Error bounds on the spatial extent of HSAl

HSAl lies in the yz plane, with z pointing from S to Al and H on the +y side. It has S–H = 1.36 Å, S–Al = 2.27 Å and ∠HSAl = 90°. Ĥ is the Coulomb Hamiltonian of 8 electrons (22 more are frozen) in 8 orbitals: 10a′² 11a′² 3a″² 12a′² of Hartree–Fock (RHF) in cc-pVDZ, and the span of their 4 most occupied MP2 natural virtuals. Its rounded integrals define a finite-basis problem, not the continuum one. Energies are in mEh, with totals counted from E(RHF) = −640.059 Eh. The Fock levels are 10a′ −533 (56% on S), 11a′ −469 (63% on S), 3a″ −370 (94% on S), 12a′ −306 (72% on Al), 13a′ 132 (98% on Al), 4a″ 182, 14a′ 330 (44% on S) and 15a′ 480. Percentages are uncertified weights of orbitals on atoms and, below, of vectors in excitations i → a of the RHF determinant (only the largest are listed).

ψ is the lowest of 924 ¹A′ states (in Cs), and A is the spatial extent, Σr² over the 8 active electrons, about the centre of nuclear charge (in a₀²). Operators are projected on these states. Enclose ⟨A⟩ in ψ from the means E, a and standard deviations σ, Δ of Ĥ, A in trial states φ: the normalized Møller–Plesset wavefunctions through a given order. A sharp floor under the second level may be used. Bounds are rounded outwards. Widths are taken from the printed bounds; other table entries, intermediate steps and diagnostics use unrounded values.

As an exception, ratios quoted in the text come from the printed numbers. Bounds on sin θ and the margin after ± are rounded up, and the worst-case cos θ down.

The one-electron matrix of A has the rounded eigenvalues 5.82, 7.66, 8.43, 8.5, 11.61, 13.07, 14.92, 21.35. Filling the unrounded ones from either end with 4 pairs gives A₋ = 60.8 ≤ A ≤ A₊ = 121.9. Shell by shell, RHF gives 2×8.550 (10a′) + 2×10.102 (11a′) + 2×8.647 (3a″) + 2×18.131 (12a′) ≈ 90.86. The determinant's Δ² = 2×3.26² (11a′ → 14a′) + 2×3.21² (12a′ → 15a′) + 2×1.95² (12a′ → 14a′) + 2×1.74² (11a′ → 15a′) + 2×1.12² (10a′ → 15a′) + 2×0.803² (3a″ → 4a″) + … ≈ 7.77², and its σ² = 236² is 11% 10a′² → 14a′², 8.6% 11a′ 3a″ → 4a″ 15a′ and 6.4% 3a″² → 15a′². The second ¹A′ level (91% 12a′ → 13a′), rounded down, is β = 180. A verified Cholesky factorization of Ĥ − β plus a rank-one term proves that only ψ lies below it (this step needs the whole matrix, and is not timed below).

Write ψ = φ cos θ + χ sin θ, with χ ⊥ φ. Any admixture of levels above β adds to the spread of φ's energy, so (Temple, Eckart) tan θ ≤ σ/(β − E), which for order 1 is 79.51/(180 + 47.0): at worst, sin θ = 0.3306 and cos θ = 0.9437. If B ⪰ 0 has mean b in φ, Cauchy–Schwarz gives ⟨B⟩ ≥ ⟨ψ|B|φ⟩²/b ≥ (b cos θ − Δ sin θ)²/b for a positive bracket (Weinhold). Here a = 90.85 and Δ = 7.604. For B = A − 60.8 the bracket is 30.05×0.9437 − 7.604×0.3306 = 25.84, so ⟨A⟩ ≥ 60.8 + 25.84²/30.05 ≈ 83.0. For B = 121.9 − A the bracket is 31.05×0.9437 − 7.604×0.3306 = 26.79, so ⟨A⟩ ≤ 121.9 − 26.79²/31.05 ≈ 98.8. Without Δ, the bound a ± (A₊ − A₋) sin θ = 90.85 ± 20.2 is 2.6 times as wide.

The same steps for each trial state, with the milliseconds taken to find it, give:
φ | dimension | ms | E | σ | a | Δ | sin θ ≤ | lower | upper
RHF | 1 | <0.1 | 0.0 | 236 | 90.86 | 7.77 | 0.796 | 65.6 | 116.8
order 1 | 87 | 0.9 | −47.0 | 79.5 | 90.85 | 7.60 | 0.331 | 83.0 | 98.8
order 2 | 625 | 2 | −52.3 | 32.7 | 90.76 | 7.63 | 0.140 | 88.1 | 93.5
order 3 | 913 | 3 | −53.2 | 14.9 | 90.71 | 7.66 | 0.0639 | 89.6 | 91.9
order 4 | 924 | 3 | −53.4 | 7.02 | 90.68 | 7.67 | 0.0301 | 90.19 | 91.17
order 6 | 924 | 4 | −53.4 | 1.59 | 90.66 | 7.68 | 0.00683 | 90.55 | 90.77
order 8 | 924 | 5 | −53.4 | 0.362 | 90.658 | 7.68 | 0.00155 | 90.634 | 90.683

The RHF value, 90.8631, is first excluded by order 6, and order 8 proves that correlation in this space lowers ⟨A⟩ by 0.180 to 0.230 a₀². The width at order 8 is 24% of 0.205, the distance from RHF's 90.863 to the uncertified true 90.658.

Diagonalization (uncertified) gives E₀ = −53.43 and ⟨A⟩ = 90.6580, and locates the slack. For some of the trial states, the table compares the bound on sin θ that an exact E₀ would allow with the true value, and then shows what the error χ is made of and how much it changes ⟨A⟩:
φ | E − E₀ | Eckart's √((E − E₀)/(β − E₀)) | true sin θ | χ | unsigned cosine of χ and (A − a)φ | linear term, sin 2θ ⟨χ, Aφ⟩ | ⟨A⟩ − a
order 1 | 6.4 | 0.17 | 0.093 | 70% doubles | 0.11 | −0.16 | −0.20
order 2 | 1.1 | 0.069 | 0.040 | 64% doubles | 0.16 | −0.097 | −0.11
order 3 | 0.22 | 0.031 | 0.018 | 57% doubles | 0.16 | −0.045 | −0.047
order 4 | 0.048 | 0.015 | 0.0085 | 55% doubles | 0.15 | −0.020 | −0.020
order 6 | 0.0024 | 0.0033 | 0.0019 | 51% doubles | 0.11 | −0.0031 | −0.0031

At order 2, the bound on sin θ is 3.5 times the truth: it allows for an error only 233 above E₀, while the root-mean-square excitation is 819. For order 2, (A − a)φ is 94% singles and χ mainly doubles, and taking the two as parallel overstates the linear term 6.2-fold.

With order 8's sin θ ≤ 0.00155, other observables are bounded too:
observable | range | RHF | a | Δ | lower | upper
dipole moment μ_z, Σqz over all charges q, about the centre of nuclear charge (in D) | [−46.2, 34.3] | 1.172 | 1.004 | 6.68 | 0.983 | 1.026
kinetic energy, ½Σp² over the 8 active electrons (in Eh) | [7.35, 17.23] | 11.2051 | 11.2022 | 1.40 | 11.1978 | 11.2066

Varying S–Al, with new orbitals, order 8 gives:
S–Al | β − E | σ | sin θ ≤ | range | a | Δ | lower | upper
2.00 Å | 234 | 0.329 | 0.00141 | [55.5, 110.3] | 83.808 | 5.76 | 83.791 | 83.825
2.27 Å | 233 | 0.362 | 0.00155 | [60.8, 121.9] | 90.658 | 7.68 | 90.634 | 90.683
2.70 Å | 207 | 3.55 | 0.0172 | [70.5, 143.9] | 103.11 | 10.2 | 102.75 | 103.48
3.10 Å | 166 | 17.3 | 0.105 | [81.9, 166.4] | 116.9 | 11.9 | 114.1 | 119.9
3.60 Å | 122 | 54.6 | 0.410 | [99.5, 197.6] | 137.5 | 13.8 | 121.5 | 157.4

So ⟨A⟩ rises at each step from 2.00 Å to 3.60 Å.